Random isotopes in a harmonic triangular lattice: the zero-point energy

Atoms of mass 1 on an infinite triangular lattice move in two dimensions. A spring along the unit vector d costs ½K(d·(x_i − x_j))², with K = 4 to first neighbours (3 springs per atom) and K = 1 to second neighbours (3 springs per atom). Independently, with probability 1/5, each atom has its mass multiplied by 2.
Bound the quantum ground-state energy per atom, e, with ħ = 1.

Bounds and ranges, including those in percent, are rounded outwards (lower ends down, upper ends up). Gaps and other percentages come from the printed bounds.

Let ξ = 1 or 1/2 be the factor on an atom's inverse mass, so that ξ_k = ⟨ξᵏ⟩ = 0.9, 0.85, 0.825, 13/16. With D the force-constant matrix in mass-weighted coordinates, e = ½ tr √D per atom. This is 3.72502 to 3.72528 if every ξ = 1, and 2.63398 to 2.63417 if every ξ = 1/2. It is jointly concave in the ξ's and, as a trace norm, jointly convex in their square roots. By Jensen's inequality, the uniform crystal with ξ = 0.9 gives e ≤ 3.5342, and that with ξ = 0.8862 ≤ ⟨√ξ⟩² gives e ≥ 3.5066. The latter is also the energy of two pure domains, up to rounding, and in that form e ≥ 4/5 × 3.72502 + 1/5 × 2.63398 ≥ 3.5068.

At most μ₀ = 2 modes per atom can have ω > 0. The moments μ_k = tr Dᵏ per atom are sums over closed walks on the atoms. Staying has the matrix weight Σ K ddᵀ/m, and stepping along a spring −K ddᵀ/m. Using one atom j times brings a factor ξ_j:
μ₁ = 30ξ₁ = 27
μ₂ = 450ξ₂ + 102ξ₁² = 465.12
μ₃ = 6750ξ₃ + 4590ξ₁ξ₂ − (237/2)ξ₁³ = 8993.7135
μ₄ = 101250ξ₄ + 91800ξ₁ξ₃ + 47442ξ₂² + 210ξ₁²ξ₂ + (2499/2)ξ₁⁴ = 185668.35195

Now 2e sums ω over the modes, and μ_k sums ω²ᵏ. By Hölder's inequality, e ≤ ½√(μ₀μ₁) ≤ 3.6743 and e ≥ ½√(μ₁³/μ₂) ≥ 3.2526. Polynomials that are nonnegative for ω ≥ 0 and have no odd power beyond ω, summed over the modes, do better:
(ω − 3)²(ω − 5)²(ω² + 16ω + 79) = ω⁶ − 83ω⁴ + 3811ω² − 15360ω + 17775 ≥ 0, so 30720e ≤ 17775μ₀ + 3811μ₁ − 83μ₂ + μ₃, or e ≤ 3.5429.
ω(ω − 3)²(ω − 5)²(79ω³ + 1264ω² + 7201ω + 15360) = 79ω⁸ − 5597ω⁶ + 145549ω⁴ − 2066175ω² + 3456000ω ≥ 0, so 6912000e ≥ 2066175μ₁ − 145549μ₂ + 5597μ₃ − 79μ₄, or e ≥ 3.4373.

Such polynomials with n double roots need the moments up to μ_2n, and the best roots are Gauss nodes. The moments are exact, from an expansion in the fluctuations of ξ with the listed number of terms.
n | μ_2n/μ_(2n−1) | terms | e ≥ | e ≤ | gap/upper bound | seconds from n − 1 to n
2 | 20.6 | 3618 | 3.450 | 3.535 | 2.4% | 0.007
3 | 22.1 | 44478 | 3.486 | 3.517 | 0.88% | 0.07
4 | 22.8 | 494286 | 3.4976 | 3.5124 | 0.42% | 1
The moments haven't caught up with the lower bound from uniform crystals, and 3.5068 ≤ e ≤ 3.5124.

The random mixture lies at most 0.16% above two pure domains. At other probabilities, with n = 3 or the domains for the lower bound:
probability | μ₁ | μ₂ | e ≥ | e ≤ | excess over domains
0.1 | 28.5 | 508.305 | 3.6159 (domains) | 3.6248 | at most 0.25%
0.25 | 26.25 | 443.71875 | 3.4522 (domains) | 3.4629 | at most 0.31%
0.5 | 22.5 | 338.625 | 3.1795 (domains) | 3.1916 | at most 0.39%
0.75 | 18.75 | 236.71875 | 2.9067 (domains) | 2.9182 | at most 0.40%
0.9 | 16.5 | 177.105 | 2.7430 (domains) | 2.7531 | at most 0.37%